Casimir inequalities for a spin-(1, 3/2, ½, ½, 3/2) Heisenberg strip with five sites and two squares per cell

Each cell n ∈ ℤ has spins aₙ, bₙ, cₙ, dₙ and fₙ of lengths 1, 3/2, ½, ½ and 3/2 (ħ = 1), and

H = Σₙ [4 (aₙ·bₙ + fₙ·aₙ₊₁ + aₙ·cₙ + dₙ·aₙ₊₁ + bₙ·dₙ + cₙ·fₙ) + cₙ·dₙ].

Bound the ground-state energy per cell, e, in exact rationals by adding angular momenta.

Bounds and percentage ranges are rounded outwards (lower ends down, upper ends up), but a fraction's decimal after ≈ is rounded to the nearest. The gap and percentages come from the printed bounds.

Averaged over n, let x = ⟨aₙ·bₙ + fₙ·aₙ₊₁⟩/2, y = ⟨aₙ·cₙ + dₙ·aₙ₊₁⟩/2, z = ⟨bₙ·dₙ + cₙ·fₙ⟩/2 and u = ⟨cₙ·dₙ⟩, so that e = 8x + 8y + 8z + u. A block here is two groups of spins, with one coupling inside each and one between them. The pairs in a group of total length A add up to [A(A + 1) − Σs(s + 1)]/2, and groups of lengths A ≥ B have a scalar product in [−B(A + 1), AB]. A block's lowest level, averaged over its images under the lattice's symmetries, is a linear inequality on the means, and a linear program combines these.

Single bonds give x ≥ −5/2, y ≥ −1, z ≥ −5/4 and u ≥ −3/4, so e ≥ −20 − 8 − 10 − 3/4 = −155/4 = −38.75.

Blocks of three spins:
- a₂·(f₁ + b₂) ≥ −1×(3 + 1), so x ≥ −2 (the last optimum had −5/2).
- c₁·(a₁ + f₁) ≥ −½×(5/2 + 1), so y + z ≥ −7/4 (was −9/4).
- c₁·(a₁ + d₁) ≥ −½×(3/2 + 1), so y + u ≥ −5/4 (was −7/4).
- d₁·(b₁ + c₁) ≥ −½×(2 + 1), so z + u ≥ −3/2 (was −2).
Then e = 8x + (15/2)(y + z) + (1/2)(y + u) + (1/2)(z + u) ≥ −16 − 105/8 − 5/8 − 3/4 = −61/2 = −30.5. An optimal point is x = −2, y = −3/4, z = −1, u = −1/2.

Blocks of four spins:
- a₂·(d₁ + f₁ + b₂) ≥ −1×(7/2 + 1), so 2x + y ≥ −9/2 (was −19/4).
Then e = 6x + (2x + y) + 7(y + z) + (z + u) ≥ −12 − 9/2 − 49/4 − 3/2 = −121/4 = −30.25. An optimal point is x = −2, y = −1/2, z = −5/4, u = −1/4. Such blocks of five or six gain nothing in x, y, z and u alone.

All two-group blocks of up to six among seven consecutive spins (ordered a₁, b₁, c₁, d₁, f₁, a₂, …), with 18 unknowns, stay at −121/4.

From above, take products of blocks in which two groups at full length are coupled to their least total spin. The projection theorem gives the moments, and a bond between blocks has their product. Periods of 1 and 2 cells were searched.
- Single spins, repeated every two cells: point a₁, d₁, f₁, b₂, c₂ up and b₁, c₁, a₂, d₂, f₂ down. Then x = −3/2, y = −1/2, z = −3/4 and u = −1/4, so e ≤ −89/4 = −22.25.
- Pairs: nothing lower was found.
- Up to five spins, repeated every two cells: couple d₁ + f₁ + b₂ + c₂ (spin 4) with a₂ to total spin 3, pointing down, so that, for example, ⟨f₁·a₂⟩ = −15/8, ⟨d₁·a₂⟩ = −5/8, ⟨fᶻ₁⟩ = −45/32, ⟨dᶻ₁⟩ = −15/32 and ⟨aᶻ₂⟩ = 3/4; likewise d₂ + f₂ + b₃ + c₃ with a₃, pointing up. Then x = −15/8, y = −5/8, z = −675/1024 and u = −225/1024, so e ≤ −26105/1024 ≈ −25.4932.

Numerically, locally translation-invariant density matrices on 8 spins certify e ≥ −28.689 (2 s for the best cluster tried), and a matrix-product state of bond dimension 32 certifies e ≤ −28.206 (1 s). The gap between the rational bounds −121/4 and −26105/1024 is 4.76, about 17% of |e| ≈ 28.206. By the numerical bounds, the rational lower bound's own error is 32 to 43% of that gap.

The matrix-product state has x = −1.8908, y = −0.4860, z = −1.1225 and u = −0.2121 (uncertified). Its excess over −121/4 is the sum of each inequality's slack times its multiplier:

inequality | slack | multiplier | product
x ≥ −2 | 0.1092 | 6 | 0.6552
2x + y ≥ −9/2 | 0.2324 | 1 | 0.2324
y + z ≥ −7/4 | 0.1415 | 7 | 0.9905
z + u ≥ −3/2 | 0.1654 | 1 | 0.1654

These products, from the rounded means, add up to 2.0435.

With coupling J on the u bonds, e = 8x + 8y + 8z + Ju. Other blocks then matter too:
- c₁·(a₁ + d₁ + f₁) ≥ −½×(3 + 1), so y + z + u ≥ −2.

J | optimal x, y, z, u | e ≥
0 to 8 | −2, −1/2, −5/4, −1/4 | −30 − (1/4)J
8 to 16 | −2, −1/2, −3/4, −3/4 | −26 − (3/4)J